Freezing one spin at a time: a lower bound for a sawtooth ring of 6 triangles in the Hubbard model

The 12 sites have one orbital each, and the 18 bonds are 1–2–3–4–5–6, 1–6, 1–7, 1–8, 2–7, 2–9, 3–9, 3–10, 4–10, 4–11, 5–11, 5–12, 6–8 and 6–12. The Hamiltonian is H = −t Σ hᵢⱼ + U Σ nᵢ↑nᵢ↓, where hᵢⱼ = Σσ (c†ᵢσ cⱼσ + h.c.) hops along a bond. Here t = 1 and U = 4, so energies are in units of t.

We bound E₀, the lowest energy of this finite lattice model with eight electrons, from below using only 12×12 matrices.

Bounds are rounded outwards (lower ones down, upper ones up), unless marked “about”. Gaps and percentages come from the printed numbers.

The one-electron levels are −3.236, −2.303 (twice), −0.618 (twice), 0, 1.236, 1.303 (twice), 1.618 (twice) and 2, so eight free electrons leave an open shell, with two in the two orbitals at −0.618. Minimizing the one-body part and the interaction separately gives about −16.92. From above, the best determinant found, with Sᶻ = 1, gives −12.099 and a Lanczos vector of spin 1 over 245,025 determinants gives E₀ ≤ −13.374, a correlation energy of 1.275.

Every multiplet has a state with four electrons of each spin. Write H = H↑ + H↓, where H↑ has the up spins' one-body terms and half of the interaction. The down electrons don't move in H↑ (a Falicov–Kimball model), so its minimum is found by freezing them on four sites, raising those by 2, and filling the lowest four levels. H↓ has the same minimum. There are 495 patterns, in 50 symmetry classes, and all were bounded in interval arithmetic in <0.01 s. These are the lowest eight and the highest two. A bond is cut if just one of its ends holds a frozen electron.

frozen on | equivalent patterns | bonds cut | moving electrons there | energy ≥
{7, 8, 10, 11} | 3 | 8 | 0.38 | −7.2562
{7, 8, 9, 10} | 6 | 8 | 0.37 | −7.2322
{2, 7, 8, 10} | 12 | 8 | 0.44 | −7.1191
{5, 7, 8, 10} | 12 | 10 | 0.44 | −7.1157
{3, 7, 8, 10} | 12 | 8 | 0.44 | −7.0832
{7, 8, 9, 11} | 6 | 8 | 0.43 | −7.0828
{6, 7, 8, 10} | 12 | 8 | 0.45 | −7.0761
{4, 7, 8, 9} | 12 | 10 | 0.44 | −7.0401
{1, 2, 3, 5} | 6 | 12 | 0.80 | −6.2251
{1, 2, 3, 4} | 6 | 10 | 0.82 | −6.2000

With {7, 8, 10, 11} frozen, the filled levels are −2.986, −2.164, −1.791 and −0.315, and the next is 0.382. Before rounding, the filled levels add up to the table's first energy, so E₀ ≥ 2×(−7.2562) = −14.5124. That closes 68% of the distance from −16.92 to the upper bound and leaves 89% of the correlation energy.

Nothing yet makes the frozen and the moving electrons share one density, as the two spins do at Sᶻ = 0 in any multiplet. Adding Σ wᵢ(nᵢ↑ − nᵢ↓) to H↑ and subtracting it from H↓ leaves H unchanged, and keeps the halves mirror images. A moving electron now pays wᵢ and a frozen one −wᵢ. The table gives mean densities per spin and site for the pattern above, each rounded on its own, and tuned values of w, with w₁ = 0.

equivalent sites | frozen | moving | trial state | w
1, 2, 3, 4, 5, 6 | 0 | 0.45 | 0.35 | 0
7, 8, 9, 10, 11, 12 | 2/3 | 0.22 | 0.32 | −0.3

lowest patterns now | bonds cut | filled levels' sum ≥ | Σw over the pattern | energy ≥
{2, 5, 8, 10} | 12 | −7.5717 | −0.6 | −6.9717
{1, 2, 4, 5} | 12 | −6.9596 | 0 | −6.9596
{1, 3, 6, 7} | 10 | −7.2533 | −0.3 | −6.9533
{3, 4, 6, 7} | 12 | −7.2533 | −0.3 | −6.9533
{1, 3, 5, 7} | 12 | −7.2496 | −0.3 | −6.9496
{1, 2, 3, 5} | 12 | −6.9332 | 0 | −6.9332

So E₀ ≥ 2×(−6.9717) = −13.9434, and the gap shrinks by 50%, to 45% of the correlation energy. For other U and electron numbers N the same steps give:

U | N | a lowest pattern at w = 0 | bonds cut | E₀ ≥ | with tuned w | E₀ ≤ (determinant)
−4 | 8 | {2, 5, 8, 10} | 12 | −25.776 | −25.767 | −23.291
0.5 | 8 | {7, 8, 10, 11} | 8 | −16.491 | −16.414 | −16.292
2 | 8 | {7, 8, 10, 11} | 8 | −15.457 | −15.152 | −14.442
8 | 8 | {7, 8, 10, 11} | 8 | −13.433 | −12.484 | −9.048
16 | 8 | {7, 8, 10, 11} | 8 | −12.505 | −11.754 | −7.286
4 | 2 | {7} | 2 | −6.368 | −6.259 | −6.079
4 | 4 | {8, 10} | 4 | −10.844 | −10.609 | −9.957
4 | 6 | {8, 9, 11} | 6 | −14.489 | −13.518 | −12.456
4 | 10 | {4, 5, 7, 8, 9} | 12 | −12.885 | −12.851 | −10.505
4 | 12 | {1, 2, 3, 4, 5, 6} | 12 | −10.423 | −9.228 | −6.512
4 | 14 | {1, 2, 3, 4, 6, 8, 9} | 8 | −4.171 | −3.239 | −0.756